Onsager's lower bound for Mt²⁸⁺

The meitnerium ion Mt²⁸⁺ has 81 electrons and a fixed nucleus, with H = Σᵢ(−½∇ᵢ² − 109/rᵢ) + W (continuum, nonrelativistic, atomic units), where W sums 1/rᵢⱼ over 3240 pairs. Bound its lowest energy E by replacing W with a one-electron potential.

Bounds are rounded outwards (lower ones down, upper ones up). Gaps and percentages come from the printed numbers.

The Hartree–Fock determinant [Xe] 4f¹⁴ 5d¹⁰ 5f³ ⁴I° gives E ≤ −38077. Its repulsion, 11857, is a spherical Hartree energy of 12397 less X = 540 for exchange and self-interaction. Dropping W leaves hydrogenic shells with 2, 8, 18, 32 and 21 electrons, so E ≥ −109²(2/2 + 8/8 + 18/18 + 32/32 + 21/50) ≥ −52515.

Smear each electron into a unit cloud ∝ exp(−|x − xᵢ|²/s²). By Newton's theorem two clouds repel by at most 1/rᵢⱼ, and the 81 clouds minus any screening charge σ have positive Coulomb energy, a square that we drop. If σ is a sum of Gaussians with charges q and radii a,

W ≥ Σᵢu(rᵢ) − D,  u(r) = Σq erf(r/√(a² + s²))/r − 1/(√(2π)s),  D = ΣΣqq′/√(π(a² + a′²)).

The electrons are now independent, so E is at least the sum of the 81 lowest levels of −½∇² − 109/r + u, less D. One Gaussian, with q = 68, a = 0.17 and s = 0.044, makes u = 68 erf(r/√0.030836)/r − 1/(0.044√(2π)) and D = 68²/(0.17√(2π)) ≤ 10851.24. Sturm counts bound the levels from below, per electron: 1s² −5513.81, 2s² −1073.22, 2p⁶ −1068.77, 3s² −302.74, 3p⁶ −295.02, 3d¹⁰ −278.44, 4s² −114.16, 4p⁶ −108.25, 4d¹⁰ −95.45, 4f¹⁴ −73.08, 5s² −65.36, 5p⁶ −62.70, 5d¹⁰ −57.29, 5f³ −48.97, so E ≥ −28828.85 − 10851.24 ≥ −39681.

Mean radii run from 0.014 to 0.62, so let each electron take, at each r, the allowed s that makes u largest. Each row refits the parameters (the first four rows start from the later ones), and its gap is measured from −38077.

Gaussians in σ | total charge | allowed widths | E ≥ | gap | gap/X | seconds
1 | 68 | 0.044 | −39681 | 1604 | 2.97 | 1
5 | 81.09 | 0.035 | −39115 | 1038 | 1.92 | 1
4 | 81.1 | 0.021, 0.068 | −38777 | 700 | 1.30 | 1
5 | 81 | 0.016, 0.038, 0.092 | −38690 | 613 | 1.14 | 1
1 | 64.3 | all | −39402 | 1325 | 2.45 | 0.7
2 | 75.9 | all | −38689 | 612 | 1.13 | 0.9
3 | 79.4 | all | −38614 | 537 | 0.994 | 2
4 | 80.7 | all | −38601 | 524 | 0.970 | 3
5 | 80.9 | all | −38599 | 522 | 0.967 | 4

Of the first row's gap, more Gaussians alone remove 35%, free widths alone 17%, and both 67%.

With the single width 0.035, (q, a) = (0.79, 0.036), (4.2, 0.043), (13.1, 0.078), (32.3, 0.19), (30.7, 0.46) gives D ≤ 11810.39 and, per electron, the lower bounds 1s² −5417.20, 2s² −1013.04, 2p⁶ −999.21, 3s² −293.09, 3p⁶ −281.90, 3d¹⁰ −256.73, 4s² −106.18, 4p⁶ −100.21, 4d¹⁰ −87.80, 4f¹⁴ −69.56, 5s² −51.38, 5p⁶ −48.67, 5d¹⁰ −43.38, 5f³ −36.35, so E ≥ −27303.71 − 11810.39 ≥ −39115.

The last row's (q, a) = (1.5, 0.013), (4.8, 0.034), (13.7, 0.082), (32.2, 0.2), (28.7, 0.47) gives D ≤ 12197.36 (the unrounded sum of self-energies near 69.0, 270, 913, 2068, 699 and cross terms near 223, 279, 272, 103, 836, 860, 330, 2303, 930, 2042). At a few radii, with one term for each Gaussian and the smeared electron's self-energy last, adding the terms as rounded:

r | best s | u(r) | screened charge 109 − ru
0.01 | 0.0099 | 92 + 149 + 186 + 181 + 69 − 40 = 637 | 102.6
0.02 | 0.013 | 66 + 135 + 183 + 181 + 69 − 31 = 603 | 96.9
0.05 | 0.021 | 29.9 + 88.6 + 163.4 + 177.0 + 68.6 − 19.0 = 508.5 | 83.6
0.1 | 0.034 | 15.0 + 47.8 + 121.8 + 165.6 + 67.7 − 11.7 = 406.2 | 68.4
0.2 | 0.057 | 7.5 + 24.0 + 68.2 + 133.0 + 64.5 − 7.0 = 290.2 | 51.0
0.5 | 0.14 | 3.00 + 9.60 + 27.40 + 64.16 + 48.83 − 2.85 = 150.14 | 33.9
1 | 0.34 | 1.50 + 4.80 + 13.70 + 32.19 + 28.28 − 1.17 = 79.30 | 29.7

Its lowest levels, beside those of the bare nucleus:

subshell | electrons | −109²/2n² | level ≥ | running sum
1s | 2 | −5941 | −5317.60 | −10635.20
2s | 2 | −1485 | −985.74 | −12606.68
2p | 6 | −1485 | −962.26 | −18380.24
3s | 2 | −660 | −286.65 | −18953.54
3p | 6 | −660 | −274.24 | −20598.98
3d | 10 | −660 | −250.42 | −23103.18
4s | 2 | −371 | −100.68 | −23304.54
4p | 6 | −371 | −94.48 | −23871.42
4d | 10 | −371 | −82.65 | −24697.92
4f | 14 | −371 | −65.99 | −25621.78
5s | 2 | −238 | −43.93 | −25709.64
5p | 6 | −238 | −41.09 | −25956.18
5d | 10 | −238 | −35.84 | −26314.58
5f | 3 | −238 | −28.90 | −26401.28

So E ≥ −26401.28 − 12197.36 ≥ −38599, and the gap of 522 is 1.4% of the upper bound's size and 4.4% of the repulsion. Deleting each Gaussian in turn, without refitting, costs 71, 337, 1225, 2562 and 759.

Evaluating each step in the determinant splits the gap (uncertified):

source | first row | last row
smearing | 674 | 228
square: clouds about their spherical mean | 393 | 289
square: that mean minus σ | 460 | 1
the rest: orbital relaxation, mesh and rounding | 77 | 4

The hole energy, u minus the potential of σ, stands in for exchange. Per electron:

orbital | ⟨r⟩ | s there | exchange | hole energy | ratio
1s | 0.014 | 0.011 | −38.6 | −58.4 | 1.5
2s | 0.058 | 0.023 | −16.4 | −28.3 | 1.7
2p | 0.048 | 0.021 | −16.4 | −31.4 | 1.9
3s | 0.14 | 0.043 | −8.66 | −15.6 | 1.8
3p | 0.13 | 0.041 | −8.53 | −16.5 | 1.9
3d | 0.11 | 0.036 | −8.42 | −17.4 | 2.1
4s | 0.29 | 0.079 | −4.78 | −8.72 | 1.8
4p | 0.29 | 0.079 | −4.63 | −8.91 | 1.9
4d | 0.28 | 0.076 | −4.38 | −9.07 | 2.1
4f | 0.26 | 0.071 | −4.00 | −9.19 | 2.3
5s | 0.55 | 0.16 | −2.37 | −4.52 | 1.9
5p | 0.56 | 0.16 | −2.21 | −4.49 | 2.0
5d | 0.58 | 0.17 | −1.87 | −4.32 | 2.3
5f | 0.62 | 0.18 | −1.70 | −4.00 | 2.4

Summed over the determinant's electrons, hole energies overshoot exchange by 40, 114, 152, 153 and 49 in shells n = 1, 2, 3, 4 and 5. The gap is 19 times the 5f orbital's binding energy, 27.6, far too coarse for ionization energies.